Bounds on Be₂H⁷⁺ (isosceles triangle with apex angle 120°, R = 0.8 bohr) carried over from other molecules

Two electrons move in the continuum around fixed nuclei: Be(1) and Be(2) are each a distance R from H, at an angle of 120°, where R = 0.8. In atomic units Ĥ = h₁ + h₂ + 1/r₁₂, with h = −∇²/2 − 4/r_Be(1) − 1/r_H − 4/r_Be(2). Energies omit the nuclear repulsion, 2·4/0.8 + 16/1.3856 ≈ 21.547. The point group is C2v, with Be(1) at (0, 0.69, −0.04), H at (0, 0, 0.36) and Be(2) at (0, −0.69, −0.04). How well do certified results for other charges and sizes bound the energy E of its lowest singlet and triplet, with no new integral?

Bounds are rounded outwards (lower ones down, upper ones up), with L/κ and its weighted sum rounded down and the cost of missing charge up. Percentages come from the printed numbers.

Let another molecule have the certified lower bound L, and fit on some of these centres when enlarged κ times. Scaling gives κT − ΣZ/r + 1/r₁₂ ≥ L/κ with its charges Z, where T is the kinetic energy. Averaging over equivalent placings shares those charges out. From a library of solved molecules of comparable charge and size, a linear program picks some, with weights w that use no more repulsion than Ĥ has (Σw ≤ 1), and leave a share t = 1 − Σwκ ≥ 0 of T. If charges totalling z are missing once w is rounded down, they and tT are bounded like a hydrogenic atom, which costs z²/t for singlets and 5z²/(8t) for triplets. Then E is at least Σ wL/κ less that cost. Each row names a molecule, its charges and the centres that it is put on, and κ is the first two centres' distance here over that in the molecule (rounded up if irrational).

singlets of diatomics | L | κ | Z at Be(1) | Z at H | L/κ | w
Li₂⁴⁺ (3, 3) on Be(1), H | −13.512 | 0.8/1.25 = 0.64 | 1.5 | 3 | −21.113 | 0.305
Be₂⁶⁺ (4, 4) on Be(1), H | −23.854 | 0.8/1 = 0.8 | 2 | 4 | −29.818 | 0.021
B₂⁸⁺ (5, 5) on Be(1), Be(2) | −32.327 | 1.385641/1.25 ≈ 1.10852 | 5 | 0 | −29.163 | 0.608
N₂¹²⁺ (7, 7) on Be(1), Be(2) | −65.942 | 1.385641/0.8 ≈ 1.73206 | 7 | 0 | −38.072 | 0.065
weighted sum |  | 0.99856406 | 3.9945 | 0.999 | −27.2715 | 0.999

With z = 2·0.0055 + 0.001 and t = 0.00143594, E ≥ −27.2715 − 0.1003 = −27.3718.

singlets of up to three centres | L | κ | Z at Be(1) | Z at H | L/κ | w
Li₂H⁵⁺ (3, 1, 3) on Be(1), H, Be(2) | −14.177 | 0.8/1 = 0.8 | 3 | 1 | −17.722 | 0.547
Be₂Li⁹⁺ (4, 3, 4) on Be(1), H, Be(2) | −30.427 | 0.8/0.8 = 1 | 4 | 3 | −30.427 | 0.15
B₂⁸⁺ (5, 5) on Be(1), Be(2) | −32.327 | 1.385641/1.25 ≈ 1.10852 | 5 | 0 | −29.163 | 0.178
N₂¹²⁺ (7, 7) on Be(1), Be(2) | −65.942 | 1.385641/0.8 ≈ 1.73206 | 7 | 0 | −38.072 | 0.123
weighted sum |  | 0.99795994 | 3.992 | 0.997 | −24.1319 | 0.998

With z = 2·0.008 + 0.003 and t = 0.00204006, E ≥ −24.1319 − 0.1770 = −24.3089. From above, the library's best singlet trial function for this shape, that of Li₂H⁵⁺ (3, 1, 3) on Be(1), H, Be(2), with κ = 0.8, has T ≤ 7.976, 1/r₁₂ ≤ 0.779 and Σ1/r ≥ 3.435 at Be(1)/Be(2) and 2.319 at H, so E ≤ 7.976/0.8² + (0.779 − 8·3.435 − 2.319)/0.8 ≤ −23.812.

triplets of diatomics | L | κ | Z at Be(1) | Z at H | L/κ | w
LiHe³⁺ (3, 2) on H, Be(1) | −9.062 | 0.8/1.5 = 8/15 | 1 | 3 | −16.992 | 0.212
B₂⁸⁺ (5, 5) on Be(1), Be(2) | −32.235 | 1.385641/1.25 ≈ 1.10852 | 5 | 0 | −29.080 | 0.727
CB⁹⁺ (6, 5) on H, Be(1) | −46.157 | 0.8/0.6 = 4/3 | 2.5 | 6 | −34.618 | 0.059
weighted sum |  | 74822053/75000000 | 3.9945 | 0.99 | −26.7860 | 0.998

With z = 2·0.0055 + 0.01 and t = 177947/75000000, E ≥ −26.7860 − 0.1162 = −26.9022.

triplets of up to three centres | L | κ | Z at Be(1) | Z at H | L/κ | w
Li₂H⁵⁺ (3, 1, 3) on Be(1), H, Be(2) | −13.976 | 0.8/1 = 0.8 | 3 | 1 | −17.470 | 0.422
Be₂Li⁹⁺ (4, 3, 4) on Be(1), H, Be(2) | −29.495 | 0.8/0.8 = 1 | 4 | 3 | −29.495 | 0.192
Be₂⁶⁺ (4, 4) on Be(1), Be(2) | −20.686 | 1.385641/1.5 ≈ 0.92377 | 4 | 0 | −22.394 | 0.244
N₂¹²⁺ (7, 7) on Be(1), Be(2) | −65.329 | 1.385641/0.8 ≈ 1.73206 | 7 | 0 | −37.718 | 0.14
weighted sum |  | 0.99748828 | 3.99 | 0.998 | −23.7801 | 0.998

With z = 2·0.01 + 0.002 and t = 0.00251172, E ≥ −23.7801 − 0.1205 = −23.9006. From above, the library's best triplet trial function for this shape, that of Li₂H⁵⁺ (3, 1, 3) on Be(1), H, Be(2), with κ = 0.8, has T ≤ 9.090, 1/r₁₂ ≤ 0.627 and Σ1/r ≥ 3.586 at Be(1)/Be(2) and 2.171 at H, so E ≤ 9.090/0.8² + (0.627 − 8·3.586 − 2.171)/0.8 ≤ −23.586.

Solving this system directly shows the losses. In brackets is each bound's distance from the direct upper bound, relative to the ionization energy (the ion's ground energy, from a separate trial function, less this level's upper bound: −12.542 + 23.897 = 11.355 for ¹A₁, −12.542 + 23.662 = 11.120 for ³B₂):

spin | direct enclosure | direct, without electron repulsion | carried lower bounds | carried upper bound
singlet | [−23.8971698, −23.8971221] | −25.088 (10%) | −27.3718 (31%), −24.3089 (3.6%) | −23.812 (0.75%)
triplet | [−23.6628851, −23.6628471] | −24.446 (7.0%) | −26.9022 (29%), −23.9006 (2.1%) | −23.586 (0.69%)